From density inequalities to an energy bound: Cu¹⁹⁺

Cu¹⁹⁺ (neon-like copper) has 10 electrons and a fixed nucleus, with H = Σᵢ(−½∇ᵢ² − 29/rᵢ) + W (continuum, nonrelativistic, atomic units), where W sums 1/rᵢⱼ over 45 pairs. A state with density ρ has kinetic energy T ≥ K∫ρ^(5/3) with K = 2.235 (Lieb–Thirring, with Frank, Hundertmark, Jex and Nam's constant), and ⟨W⟩ ≥ D(ρ) − C∫ρ^(4/3) with C = 1.68 (Lieb–Oxford), where D is the Hartree energy. Use them to bound Cu¹⁹⁺'s lowest energy E.

Bounds are rounded outwards (lower ones down, upper ones up). Gaps and percentages come from the printed numbers.

The Hartree–Fock determinant 1s² 2s² 2p⁶ ¹S gives E ≤ −1443.3. It has T = 1443.3 against K∫ρ^(5/3) = 1051.9, and a repulsion 45.5 below its Hartree energy against the allowance C∫ρ^(4/3) = 94.9 (ρ spherically averaged). So Lieb–Thirring gives away 391.4, or 27% of T, and Lieb–Oxford 49.4.

Without W, Lieb–Thirring gives E ≥ −1.471 × 29² × 10^(1/3) ≥ −2666, where the exact shells give −29²(2/2 + 8/8) ≥ −1682.0. To keep W, use D(ρ) ≥ ∫Vρ − D(σ), which drops D(ρ − σ) ≥ 0. Here σ is a sum of Gaussians of charges q and radii a, with the potential V = Σq erf(r/a)/r. Then E ≥ 10μ − D(σ) + ∫min[Kρ^(5/3) − Cρ^(4/3) − (29/r − V + μ)ρ], minimized over ρ at each point. With (q, a) = (0.1, 0.0041), (0.62, 0.019), (2.44, 0.059), (6.86, 0.16) and μ = −50, E ≥ −2429. That is still 747 below the bare shells.

Instead, apply Lieb–Thirring only to a share ε of T, just to tame the concave term, and keep the rest exact. As f(ρ) = εKρ^(5/3) − Cρ^(4/3) ≥ −C²ρ/(4εK), that costs about εT + 10C²/(4εK) = 1443.3ε + 3.16/ε, which suggests ε ≈ 0.047. The full bound is best at ε = 0.045, which leaves 10 electrons in h = −0.4775∇² − 29/r + V − C²/(0.18K), a shift of about 7.02. Then (q, a) = (1.36, 0.031), (3.75, 0.13), (4.9, 0.21) gives D(σ) ≤ 275.01 (the unrounded sum of self-energies near 23.8, 43.2, 45.6 and cross terms near 43.1, 35.4, 83.9) and, per electron, the lower bounds 1s² −361.54, 2s² −70.66, 2p⁶ −65.85, so E ≥ −1259.50 − 275.01 ≥ −1534.6.

A better line under f is a tangent to its convex envelope g, taken at the local value of σ: f(ρ) ≥ g(σ) + g′(σ)(ρ − σ). For ε = 0.058, g = f above ρ = (C/(2εK))³ = 272, where the determinant has about 2.3 electrons. Now h = −0.471∇² − 29/r + V + g′(σ), with (q, a) = (0.19, 0.016), (1.34, 0.038), (4.52, 0.14), (3.97, 0.22). The tables give its terms at a few radii (adding V's parts as rounded), and then its filled levels beside the unscreened ones.

r | σ | V | g′(σ)
0.05 | 1100 | 3.8 + 25.1 + 34.9 + 20.0 = 83.8 | −0.101
0.1 | 236 | 1.9 + 13.4 + 31.1 + 19.0 = 65.4 | −5.44
0.2 | 67.7 | 0.9 + 6.7 + 21.6 + 15.9 = 45.1 | −5.44
0.5 | 0.383 | 0.4 + 2.7 + 9.0 + 7.9 = 20.0 | −5.44

subshell | electrons | −29²/(1.884n²) | determinant's orbital energy | level ≥
1s | 2 | −446 | −357 | −352.60
2s | 2 | −112 | −67.1 | −69.14
2p | 6 | −112 | −62.2 | −65.05

With D(σ) ≤ 275.91 (the unrounded sum of self-energies near 0.900, 18.9, 58.2, 28.6 and cross terms near 6.97, 6.88, 3.86, 47.1, 26.9, 77.6) and ∫[σg′(σ) − g(σ)] ≤ 15.61, E ≥ −1233.78 − 275.91 − 15.61 ≥ −1525.3. Other shares, with σ refitted, give:

ε | constant shift: E ≥ | tangent: E ≥ | gain
0.01 | −1728.3 | −1728.2 | 0.1
0.03 | −1546.9 | −1545.7 | 1.2
0.1 | −1585.4 | −1536.8 | 48.6
0.2 | −1763.8 | −1580.5 | 183.3

Evaluating each step in the determinant splits the gap (uncertified):

step | constant, ε = 0.045 | tangent, ε = 0.058
Lieb–Oxford | 49.4 | 49.4
Lieb–Thirring on εT | 17.6 | 22.7
replacing f by a line | 22.6 | 8.5
D(ρ − σ) | 0.2 | 0.1
the rest (orbital relaxation, mesh and rounding) | 1.5 | 1.3

The pointwise, constant and tangent bounds miss the determinant by 68%, 6.3% and 5.7% of its energy. In the last, Lieb–Oxford causes 60% of the gap. The bound −1525.3 closes 66% of the bare shells' gap. Onsager's smearing, which needs no share of T, gives the best bound, E ≥ −1481.5. The pointwise, constant and tangent bounds took 0.4, 0.6 and 4 seconds, but the constant one started from the σ of Onsager's bound, which took 2.